Boundary terms in a cluster bound for the extended Hubbard model of poly(peri-naphthalene)

An infinite chain of C10H4 units is modelled by one π orbital on each of the sites A, B, C, D, E, F, G, L, M, O (carbon). Each cell's bonds, with the far end's cell offset in brackets, are of five types:
  α: A–B, C–D, G–L, M–O, with t = 2.4
  β: A–F, D–E, E–G, F–O, with t = 2.4
  γ: B–C, L–M, with t = 2.4
  δ: E–F, with t = 2.4
  ζ: D–A(1), G–O(1), with t = 2.2
Coordination numbers are 3 for A, D, E, F, G and O, and 2 for B, C, L and M.

  H = Σ_bonds [−t T_ij + V q_i q_j] + Σ_sites (U/2) q_i²,

with T_ij = Σ_σ (c†_iσ c_jσ + h.c.) and q_i = n_i − 1. Here V = 1.5 and U = 6. Energies are in eV. There is n = 1 electron per site, and e is the ground-state energy per site.

Take the cluster B0 C0 D0 E0 F0 A1, with sites numbered 1 to 6 in that order. Sites are named by position, so B1 is site B of cell 1. Which equalities between the means of equivalent operators raise its lower bound on e most, starting from equal weights?

Bounds are rounded outwards (lower ones down, upper ones up). Gaps and percentages come from the printed numbers.

Averaging a ground state over the lattice's symmetries keeps its energy and gives equivalent terms equal means. The equivalent sites are A ~ D ~ G ~ O, B ~ C ~ L ~ M and E ~ F. So if a cluster operator h has the same total coefficient, for each type of term, as one cell of H, then 10e = ⟨h⟩, which is at least the lowest level λ of h over all sectors of particle number and Sᶻ. Particle–hole symmetry makes a chemical potential unnecessary. A cluster's means refer to the lowest state of h, or to a mixture if there are several. The cluster has the bonds α 23, β 34, γ 12, δ 45, ζ 36. Equal weights give
  h = −9.6(T_23 + T_34) − 4.8 T_12 − 2.4 T_45 − 4.4 T_36 + 6(q_1² + q_2² + q_3² + q_6²) + 3(q_4² + q_5²) + 6(q_2 q_3 + q_3 q_4) + 3(q_1 q_2 + q_3 q_6) + 1.5 q_4 q_5,
and e ≥ −3.1176. The largest sector has 400 states. Some of the means that should agree are (uncertified)
  q_3² 0.477, q_6² 0.095;
  q_1² 0.288, q_2² 0.390;
  q_4² 0.446, q_5² 0.136.

Upper bounds come from trial states. Uncorrelated sites, filled at random so as to minimize just the on-site terms, have energy 0. A Hartree–Fock state (local spins up to 0.10, hardly any net spin) gives e ≤ −2.2875. Matrix-product states of bond dimension 16, 40 and 100 give e ≤ −2.1045, −2.3206 and −2.3959. A gap is the distance from a lower bound to −2.3959, relative to the energy 2.3959 gained over the uncorrelated sites.

If operators O₁ and O₂ are equivalent in the lattice, a multiple of O₁ − O₂ may be added to h, and the best one forces ⟨O₁⟩ = ⟨O₂⟩. We write S_i for the spin at i, X_ij = Σ_σ (c†_iσ c_jσ + h.c.)(n_i,−σ − ½) and S_ij = ½ c†_i σ c_j + h.c. (σ being the Pauli matrices). For the five types of operator whose means disagree most, among simple ones on up to three orbitals, imposing just the most violated relation gives
  q_4² T_12 − q_5² T_12, with mean 0.516: e ≥ −3.0302;
  T_25 − T_14, with mean 0.465: e ≥ −3.1026;
  q_3² − q_6², with mean 0.382: e ≥ −2.9457;
  q_1² T_25 − q_2² T_14, with mean 0.319: e ≥ −3.0585;
  q_4² − q_5², with mean 0.310: e ≥ −3.0317.
Each step below makes such trials and keeps the best, reoptimizing all coefficients. An arrow is a translation, and ~ another symmetry.
step | O₁ | O₂ | their sites | ⟨O₁⟩, ⟨O₂⟩ before | both after | lower bound | its rise as a share of the starting gap
1 | q_3² | q_6² | D0 ~ A1 | 0.477, 0.095 | 0.422 | −2.9457 | 24%
2 | S_1·S_24 | S_2·S_15 | B0 C0 E0 ~ C0 B0 F0 | 0.267, 0.084 | 0.168 | −2.9300 | 2.2%
3 | q_4² | q_5² | E0 ~ F0 | 0.433, 0.330 | 0.422 | −2.9194 | 1.5%
4 | q_2² | q_1² | C0 ~ B0 | 0.384, 0.320 | 0.372 | −2.9098 | 1.3%
5 | T_25 | T_14 | C0 F0 ~ B0 E0 | −0.425, −0.473 | −0.447 | −2.9079 | 0.3%
6 | X_42 | X_51 | E0 C0 ~ F0 B0 | 0.016, −0.001 | 0.013 | −2.9073 | 0.1%
7 | X_24 | X_15 | C0 E0 ~ B0 F0 | 0.042, 0.025 | 0.041 | −2.9060 | 0.2%
8 | q_2 T_15 | q_1 T_24 | C0 B0 F0 ~ B0 C0 E0 | 0.124, 0.114 | 0.118 | −2.9058 | 0.03%

At step 2 the largest mismatch, 0.318 between T_25 and T_14, would have gained 0.0080, against 0.0157 for the one kept. Steps 2, 5, 6, 7 and 8 bring in operators that h did not contain. Rounded to three decimals, the final certificate adds to h
  4.191(q_3² − q_6²) − 0.221(S_1·S_24 − S_2·S_15) + 2.534(q_4² − q_5²) + 3.304(q_2² − q_1²) + 0.701(T_25 − T_14) + 1.346(X_42 − X_51) + 1.731(X_24 − X_15) + 0.554(q_2 T_15 − q_1 T_24).
With 0, 1, 2, … electrons the lowest levels are about 49.50, 13.61, −11.58, −20.47, −26.37, −28.42, −29.057, −28.42, −26.37, −20.47, −11.58, 13.61, 49.50. The proved minimum gives e ≥ −29.0571/10 ≥ −2.9058.

Optimizing the weights of H's terms imposes 3 relations and gives −2.9162. Whole families, with P_ij = c†_i↑ c†_i↓ c_j↓ c_j↑ + h.c., Y_ij = Σ_σ (c†_iσ c_jσ + h.c.)(n_i,−σ − n_j,−σ)² and R_kij = c†_k↑ c†_k↓ (c_i↓ c_j↑ + c_j↓ c_i↑) + h.c., add to that:
family | more relations | lower bound | share of that gap closed
+ q_k² T_ij | 4 | −2.9078 | 1.6%
+ T_ij | 1 | −2.9082 | 1.5%
+ R_kij | 2 | −2.9082 | 1.5%
+ Y_ij | 1 | −2.9091 | 1.4%
+ S_k·S_ij | 2 | −2.9092 | 1.3%
+ q_k² S_i·S_j | 6 | −2.9099 | 1.2%
+ q_k T_ij | 2 | −2.9100 | 1.2%
+ S_i·S_j | 2 | −2.9108 | 1.0%
+ q_i q_j | 2 | −2.9129 | 0.6%
+ X_ij | 2 | −2.9134 | 0.5%
+ P_ij | 2 | −2.9136 | 0.5%
+ q_i² q_j² | 2 | −2.9159 | 0.1%
+ the families on up to two orbitals together | 12 | −2.9057 | 2.0%
+ the families on up to three orbitals together | 28 | −2.9057 | 2.0%
The first eight families' largest mismatches at the optimized weights are q_1² T_25 −0.128 against q_2² T_14 −0.262; T_25 −0.277 against T_14 −0.605; R_215 −0.081 against R_124 −0.201; Y_25 −0.149 against Y_14 −0.353; S_1·S_24 0.230 against S_2·S_15 0.121; q_1² S_2·S_5 −0.002 against q_2² S_1·S_4 −0.022; q_1 T_24 0.176 against q_2 T_15 0.078; S_2·S_5 −0.025 against S_1·S_4 −0.067.
The last row took 0.9 s from a warm start, and the eight chosen relations reach 99.95% of its gain over their starting point.

The gap 0.5098 of the best bound splits among the terms of H by the difference of their uncertified means:
term | coefficient per site | mean in the bound | in the best trial state | part of the gap
q_i² on A, D, G and O | 1.2 | 0.429 | 0.390 | −0.047
q_i² on B, C, L and M | 1.2 | 0.3722 | 0.3723 | 0.0001
q_i² on E and F | 0.6 | 0.422 | 0.409 | −0.008
T_ij on α bonds | −0.96 | 1.008 | 1.260 | −0.242
q_i q_j on α bonds | 0.6 | −0.134 | −0.171 | −0.022
T_ij on β bonds | −0.96 | 1.355 | 1.019 | 0.323
q_i q_j on β bonds | 0.6 | −0.221 | −0.128 | 0.056
T_ij on γ bonds | −0.48 | 1.551 | 1.212 | 0.163
q_i q_j on γ bonds | 0.3 | −0.239 | −0.164 | 0.023
T_ij on δ bonds | −0.24 | 1.327 | 1.035 | 0.070
q_i q_j on δ bonds | 0.15 | −0.210 | −0.131 | 0.012
T_ij on ζ bonds | −0.44 | 0.980 | 0.617 | 0.160
q_i q_j on ζ bonds | 0.3 | −0.133 | −0.060 | 0.022

Result: −2.9057 ≤ e ≤ −2.3959 eV, a gap of 21%. The lower bound comes from adding the families on up to two orbitals together, by a separate certificate that is not shown. The best mean-field energy found, −2.2875, is too high by 0.1084 to 0.6182.